A donor in a parabolic dot and a magnetic field

The confinement has ω_x = 0.1, ω_y = 0.1 and ω_z = 0.1, and B = 3 lies along z. In effective atomic units and without spin, H = ½(p + A)² + 0.005x² + 0.005y² + 0.005z² − 1/r, with A = (−1.5y, 1.5x, 0). Enclose E, the lowest level with L_z = m = −3 and odd parity under z → −z, in the 3D continuum.

Bounds, including intermediate ones, are rounded outwards (lower ones down, upper ones up). Gaps and percentages come from the printed numbers.

In this sector H = H₀ − 1/r with H₀ = ½p² + 1.13ρ² + 0.005z² − 4.5, where ρ² = x² + y². Its transverse frequency is 1.5033. Its spectrum in the sector starts at E₀ = 4·1.5033 + 1.5·0.1 − 4.5 ≈ 1.663.

Dropping the harmonic terms leaves the Coulomb level n = 5, so E ≥ −1/50 − 4.5. By the diamagnetic inequality in the half-space z > 0, 0.14(p + A)² − 1/r ≥ −0.125/0.28. The rest of H is at least 1.2205, so E ≥ 0.7740. The tangent 1.13ρ² ≥ 4.4999 − 4.48/ρ² turns |m| = 3 into 0.2 and n into 2.2, so dropping the well in z, E ≥ −0.1035. Giving 0.039p² to the attraction puts its level n = 5 at −0.02/0.078. Then H₀ − 0.039p² starts at 6.1633·√0.922 − 4.5 ≥ 1.4180. Together, E ≥ 1.1615. From above, the trial function r⁴ e^(−λr) with nℓ = 5g has ⟨H⟩ = 0.5λ² − 0.2λ − 4.5 + 27.165/λ², and λ = 2.8 gives E ≤ 2.3250.

To prove E ≥ ε, show that H − ε has no negative eigenvalue. For a share t of the kinetic energy, write H − ε = [t(p² + λ²)/2 − 1/r] + W. The bracket is diagonal in the Sturmians, which are Coulomb functions with the common exponent λ and ⟨1/r⟩ = 1. Its entries are tλn − 1, with n = radial nodes + ℓ + 1, so only the first few are negative. If W ≥ 0, then W ≥ WP(PWP)⁻¹PW for any projector P (Aronszajn), and with P on a few Sturmians that leaves a finite matrix. For one function φ, with w = ⟨s, Wφ⟩ on each Sturmian s, the determinant changes sign, so that one negative eigenvalue is lifted, if ⟨φ, Wφ⟩ + Σw²/(tλn − 1) < 0. Sturmians left out of a table have w = 0.

Take t = 0.059, λ = 3 and ε = 1.21. Then H₀ − 0.0295p² starts at 6.1633·√0.941 − 4.5 ≥ 1.4787. That is at least ε + tλ²/2 = 1.4755, so W ≥ 0. For the single Sturmian φ with nℓ = 5g,
  Wφ = [14.115/r − 10.21 + 1.13ρ² + 0.005z²]φ.
The table has each operator's element between s and φ at λ = 1. By scaling, w is their sum with the weights −10.21/3 ≈ −3.4033, 1.13/3³ ≈ 0.041852 and 0.005/3³ ≈ 1.8519e-4, plus 14.115 for s = φ.
s (nℓ) | overlap | ρ² | z² | w | tλn − 1 | w²/(tλn − 1)
5g | 5 | 120 | 45 | 2.129 | −0.115 | −39.41
6g | −√10/2 | −36√10 | −27√10/2 | 0.6087 | 0.062 | 5.976
7g | 0 | 72√55/11 | 27√55/11 | 2.035 | 0.239 | 17.33
7i | 0 | −42√110/11 | 42√110/11 | −1.669 | 0.239 | 11.66
8g | 0 | −12√55/11 | −9√55/22 | −0.3392 | 0.416 | 0.2766
8i | 0 | 6√385/11 | −6√385/11 | 0.4459 | 0.416 | 0.4779
The last column and ⟨φ, Wφ⟩ = 2.129 add up to −1.6 < 0. That lifts the bracket's only negative entry, so E ≥ 1.21.

Now P takes all Sturmians with n ≤ N. The upper bound is Rayleigh–Ritz's in the same shells, with its own λ, and both are checked in interval arithmetic.
N | functions | λ | t | lower | upper | gap/binding | seconds, given λ
5 | 1 | 2.9 | 0.062 | 1.20 | 2.33 | 3.5 | 0.02
6 | 2 | 3.5 | 0.048 | 1.21 | 2.12 | 2.8 | 0.03
7 | 4 | 3 | 0.054 | 1.251 | 1.71 | 1.4 | 0.02
9 | 9 | 3 | 0.051 | 1.274 | 1.52 | 0.75 | 0.03
11 | 16 | 4 | 0.0324 | 1.301 | 1.437 | 0.42 | 0.03
14 | 30 | 4 | 0.0306 | 1.321 | 1.381 | 0.18 | 0.04
18 | 56 | 4 | 0.0297 | 1.3322 | 1.350 | 0.055 | 0.05
24 | 110 | 4 | 0.0294 | 1.33643 | 1.3386 | 0.0067 | 0.1
32 | 210 | 4 | 0.02938 | 1.336966 | 1.337072 | 3.2e-4 | 0.4
44 | 420 | 5 | 0.02092 | 1.33700949 | 1.33701033 | 2.6e-6 | 2
55 | 676 | 6 | 0.01546 | 1.337009962 | 1.337010034 | 2.2e-7 | 5
λ and t are only roughly tuned in each row, so a row can do worse than an earlier bound. With E₀ ≈ 1.6633185513, the binding energy obeys 0.326308517 ≤ E₀ − E ≤ 0.326308590, and relative gaps use its lower end. The earlier lower bounds fall short of the best upper one by 1790% (free atom), 173% (diamagnetic inequality), 441% (tangent), 54% (shared kinetic energy) and 39% (one-function projection). For a host like CdTe (mass 0.1, permittivity 10) the energy unit is 27.2 meV, so this level lies about 8.88 meV below E₀ at 70.5 T.

Keeping only the lowest angular momenta, at N = 32 and the same λ, with t searched afresh:
max ℓ | its weight in ψ at N = 55 (uncertified) | lower | upper
4 | 0.3784 | 1.21 | 2.04
6 | 0.2941 | 1.272 | 1.64
8 | 0.1702 | 1.296 | 1.49
10 | 0.0861 | 1.315 | 1.416
12 | 0.0403 | 1.324 | 1.380

The best Ritz function's moments (uncertified), with the first trial's in brackets, are ⟨1/r⟩ ≈ 0.365 (0.560), ⟨ρ²⟩ ≈ 2.63 (3.06) and ⟨z²⟩ ≈ 7.78 (1.15).

Varying a factor on the confining frequencies:
factor | E₀ | binding at least | at most
0.3 | 1.546 | 0.26190 | 0.26200
0.7 | 1.612 | 0.30244 | 0.30245
1 | 1.663 | 0.32630 | 0.32631
1.4 | 1.736 | 0.35241 | 0.35242

The sector's lowest level of H + gρ² is concave in g, and its slope is the mean ⟨ρ²⟩. So the chords between lower bounds at ±g and E ≤ 1.337010034 enclose that mean.
g | lower at g | lower at −g | mean ≥ | ≤
0.3 | 2.079872543 | 0.488360581 | 2.47 | 2.83
0.03 | 1.415371972 | 1.257613193 | 2.612 | 2.647
0.003 | 1.344892066 | 1.329117521 | 2.6273 | 2.6309
The magnetic moment is −dE/dB = 1.5 − 0.75⟨ρ²⟩, so it lies between −0.4732 and −0.4704.